Local energies of the spin-1 Ising–Heisenberg sawtooth chain with biquadratic exchange

Each cell n ∈ ℤ has spins aₙ and bₙ of length 1 (ħ = 1), and

H = Σₙ [aₙ·bₙ + bₙ·aₙ₊₁ + 0.75 aᶻₙaᶻₙ₊₁ − 0.25 [(aₙ·bₙ)² + (bₙ·aₙ₊₁)²]].

Bound the ground-state energy per cell, e, by Barta's inequality with Jastrow functions.

Bounds are rounded outwards (lower ones down, upper ones and ⟨H⟩ up). Gaps come from the printed bounds.

Turning every aₙ by π about z leaves no positive off-diagonal element. The ground state is then nonnegative, so for any ψ > 0, e is an average of the local energy Hψ/ψ per cell over configurations, and at least its minimum. For spins of length s and z component m, put ψ = φ Π √binomial(2s, s + m). A step from m to m ± 1 then contributes s ∓ m in place of a square root. A pattern lists the sites in the order a₁, b₁, a₂, … and repeats. In patterns, +, 0 and − are m = 1, 0 and −1.

For φ = 1 the local energy is 2.25 on ++, −1.75 on +0, −7.75 on +−, −2.5 on 0+, −4.75 on +0+− and −5.5 on +−0−, and a search of all patterns finds nothing lower than −7.75.

For φ = Πₙ u^((aᶻₙ)² + (bᶻₙ)²), lowering aᶻₙ and raising bᶻₙ multiplies φ by u^(−2aᶻₙ + 2bᶻₙ + 2); lowering bᶻₙ and raising aᶻₙ₊₁, by u^(−2bᶻₙ + 2aᶻₙ₊₁ + 2); lowering aᶻₙ twice and raising bᶻₙ twice, by 1; lowering bᶻₙ twice and raising aᶻₙ₊₁ twice, by 1 (with the values before the move).

pattern | local energy | at u = 4/3
++ | 2.25 | 2.2500
+0 | −1.75 | −1.7500
+− | −2.75 − 5u⁻² | −5.5625
0+ | −2.5 | −2.5000
00 | −1 − 2.5u² | −5.4444
+−0− | −3 − 2.5u⁻² | −4.4063

Each piece of the local energy depends on at most three consecutive spins, so a configuration is a path through overlapping words, and the lowest is a cycle. The table shows a few, including the lowest from a search of them all, the pattern +−, so e ≥ −5.5625.

For φ = Πₙ u^((aᶻₙ)² + (bᶻₙ)²) v^(aᶻₙbᶻₙ + bᶻₙaᶻₙ₊₁), lowering aᶻₙ and raising bᶻₙ multiplies φ by u^(−2aᶻₙ + 2bᶻₙ + 2) v^(−bᶻₙ₋₁ + aᶻₙ − bᶻₙ + aᶻₙ₊₁ − 1); lowering bᶻₙ and raising aᶻₙ₊₁, by u^(−2bᶻₙ + 2aᶻₙ₊₁ + 2) v^(−aᶻₙ + bᶻₙ − aᶻₙ₊₁ + bᶻₙ₊₁ − 1); lowering aᶻₙ twice and raising bᶻₙ twice, by v^(−2bᶻₙ₋₁ + 2aᶻₙ₊₁); lowering bᶻₙ twice and raising aᶻₙ₊₁ twice, by v^(−2aᶻₙ + 2bᶻₙ₊₁).

pattern | local energy | at u = 12/11, v = 13/16
++ | 2.25 | 2.2500
+0 | 0.25 − 2v | −1.3750
+− | −2.25 − 5u⁻²v³ − 0.5v⁴ | −4.72143
0+ | −0.5 − 2v | −2.1250
00 | −1 − 2.5u²v⁻¹ | −4.6618
++−− | −1.5 − 2.5u⁻²v⁻¹ − 0.25v⁻⁴ | −4.6591

With words of four spins, the search finds no cycle below the pattern +−, so e ≥ −4.7215.

A matrix-product state of bond dimension 32 gives e ≤ −3.933. Each row below optimizes one factor for every product of z components of its type and of even degree. Distances count places in the order above. The factors printed above were simplified, so a row of the same type can do better. A gap is the distance to −3.933 as a fraction of that bound's depth below the infinite-temperature energy of −2/3.

products | factors | e ≥ | gap | some lowest patterns | ⟨H⟩ in ψ | time
one site | 2 | −5.518 | 49% | 00, −+ | −2.834 | 0.01 s
pairs, distance ≤ 1 | 4 | −4.683 | 23% | 00, −+, ++−− | −3.440 | 0.01 s
pairs, distance ≤ 2 | 6 | −4.683 | 23% | 00, −+, ++−− | −3.212 | 0.02 s
pairs, distance ≤ 3 | 8 | −4.542 | 19% | 00, −+, ++−− | −3.767 | 0.2 s
degree ≤ 4, distance ≤ 1 | 6 | −4.334 | 12% | 00, −+, +0−+0− | −3.469 | 0.04 s
degree ≤ 4, distance ≤ 2 | 16 | −4.214 | 8.6% | 00, −+, ++−− | −3.619 | 0.08 s

So local energies and that state give −4.214 ≤ e ≤ −3.933. The lower bound comes from the optimized factors of the row “degree ≤ 4, distance ≤ 2”, by a separate certificate that is not printed. For comparison, locally translation-invariant density matrices on six spins give e ≥ −4.043 (1 s), a gap of 0.110, which is 2.6 times narrower than the 0.281 of local energies. Altogether, with those density matrices, −4.043 ≤ e ≤ −3.933.